Seven quantum particles joined as a network of 11 bonds: bounds from springs

Seven distinguishable particles of mass 1 move in the two-dimensional continuum at zero total momentum. They are bonded along 12, 16, 17, 27, 34, 37, 45, 47, 56, 57, 67, and H = Σpᵢ²/2mᵢ + Σ_bonds v(r), with ħ = 1. Bound the ground-state energy E for v = −1/√r and v = r⁴.

Bounds are rounded outwards (lower ones down, upper ones up), and the constants in their formulas in the safe direction. Percentages come from the printed numbers.

If the kinetic energy is at least Σap², with each p conjugate to its bond, then E is at least the sum of the lowest levels e(a) of ap² + v. The naive split divides each particle's 1/2m equally among its bonds. Any springs kr²/2 on the bonds give a split that wastes nothing: if their ground state has ⟨r²⟩ = D on a bond, then a = kD²/2 and p = Σₗ⟨rₗ·r⟩pₗ/⟨r²⟩ (optimized Hall–Post). In the tables D, a and e are rounded down in turn, and sums count each bond of a row. For k = 1 the normal modes' z = ω² solve (z − 2)(z − 3)(z − 4)(z − 7)(z² − 6z + 6) = 0, and are 1.27, 2, 3, 4, 4.73, 7, so Σω = ΣD ≈ 11.09.
bonds | naive a | D | a
12, 34 | 1/6 + 1/4 = 5/12 | 1.09947 | 0.60441
16, 45 | 1/6 + 1/6 = 1/3 | 1.04017 | 0.54097
17, 47 | 1/6 + 1/12 = 1/4 | 0.92847 | 0.43102
27, 37 | 1/4 + 1/12 = 1/3 | 1.04208 | 0.54296
56 | 1/6 + 1/6 = 1/3 | 1.03609 | 0.53674
57, 67 | 1/6 + 1/12 = 1/4 | 0.91842 | 0.42174

For v = −1/√r, scaling gives e(a) ≥ −0.645655/a^(1/3). The best springs obey k ∝ 1/D^(5/4), solved by iteration (0.07 s) and rounded.
bond | naive e | e at k = 1 | tuned k | D | a | e
12 (×2) | −0.8645 | −0.7637 | 0.7 | 1.2687 | 0.5633 | −0.7818
16 (×2) | −0.9312 | −0.7924 | 0.82 | 1.1235 | 0.5175 | −0.8042
17 (×2) | −1.0250 | −0.8548 | 0.96 | 0.9886 | 0.4691 | −0.8310
27 (×2) | −0.9312 | −0.7915 | 0.77 | 1.1777 | 0.5339 | −0.7959
56 | −0.9312 | −0.7945 | 0.83 | 1.1067 | 0.5082 | −0.8091
57 (×2) | −1.0250 | −0.8610 | 1 | 0.9563 | 0.4572 | −0.8382
Summing over bonds gives E ≥ −10.4850 (naive), −8.9213 (k = 1) and −8.9113 (tuned k). Parabolas α + 0.183 kr²/2 that touch v lie above it, so envelope theory gives Σα + Σω ≤ −10.8675 + 10.1622 × √0.183, and E ≤ −6.5202. A Gaussian with variances sD has ⟨H⟩ ≤ 2.5406/s − 11.077/s^(1/4), so E ≤ −8.5498 at s = 0.891. Write it as exp(−ρ²/4s). Any function of this hyperradius ρ sees at most −0.84687∇² − 20.064/√ρ in 12 dimensions, the operator that reproduces those terms, so E ≤ −8.6194.
Thus −8.9113 ≤ E ≤ −8.6194. Relative to the best upper bound, the three splits fall short by 22%, 3.5% and 3.4%, and the envelope misses by 24%. Tuning the springs closes 3% of the gap left at k = 1.

For v = r⁴, scaling gives e(a) ≥ 2.34482 a^(2/3). The best springs obey k ∝ D, solved by iteration (0.05 s) and rounded.
bond | naive e | e at k = 1 | tuned k | D | a | e
12 (×2) | 1.308 | 1.6762 | 1 | 1.11434 | 0.62087 | 1.7065
16 (×2) | 1.127 | 1.5567 | 0.96 | 1.07480 | 0.55449 | 1.5826
17 (×2) | 0.930 | 1.3379 | 0.87 | 0.97183 | 0.41083 | 1.2958
27 (×2) | 1.127 | 1.5605 | 0.96 | 1.06734 | 0.54682 | 1.5679
56 | 1.127 | 1.5486 | 0.96 | 1.07232 | 0.55193 | 1.5777
57 (×2) | 0.930 | 1.3186 | 0.87 | 0.96550 | 0.40550 | 1.2846
Summing over bonds gives E ≥ 11.971 (naive), 16.4484 (k = 1) and 16.4525 (tuned k). Parabolas α + 2.71 kr²/2 that touch v lie below it, so envelope theory gives Σα + Σω ≥ −4.423 + 10.742 × √2.71, and E ≥ 13.260. A Gaussian with variances sD has ⟨H⟩ ≤ 2.6856/s + 95.805 s², so E ≤ 16.709 at s = 0.241. Functions of its hyperradius see at most −0.89520∇² + 0.57027 ρ⁴ in 12 dimensions, so E ≤ 16.631.
Thus 16.4525 ≤ E ≤ 16.631. Relative to the best upper bound, the three splits fall short by 28%, 1.1% and 1.1%, and the envelope misses by 20%. Tuning the springs closes 2% of the gap left at k = 1.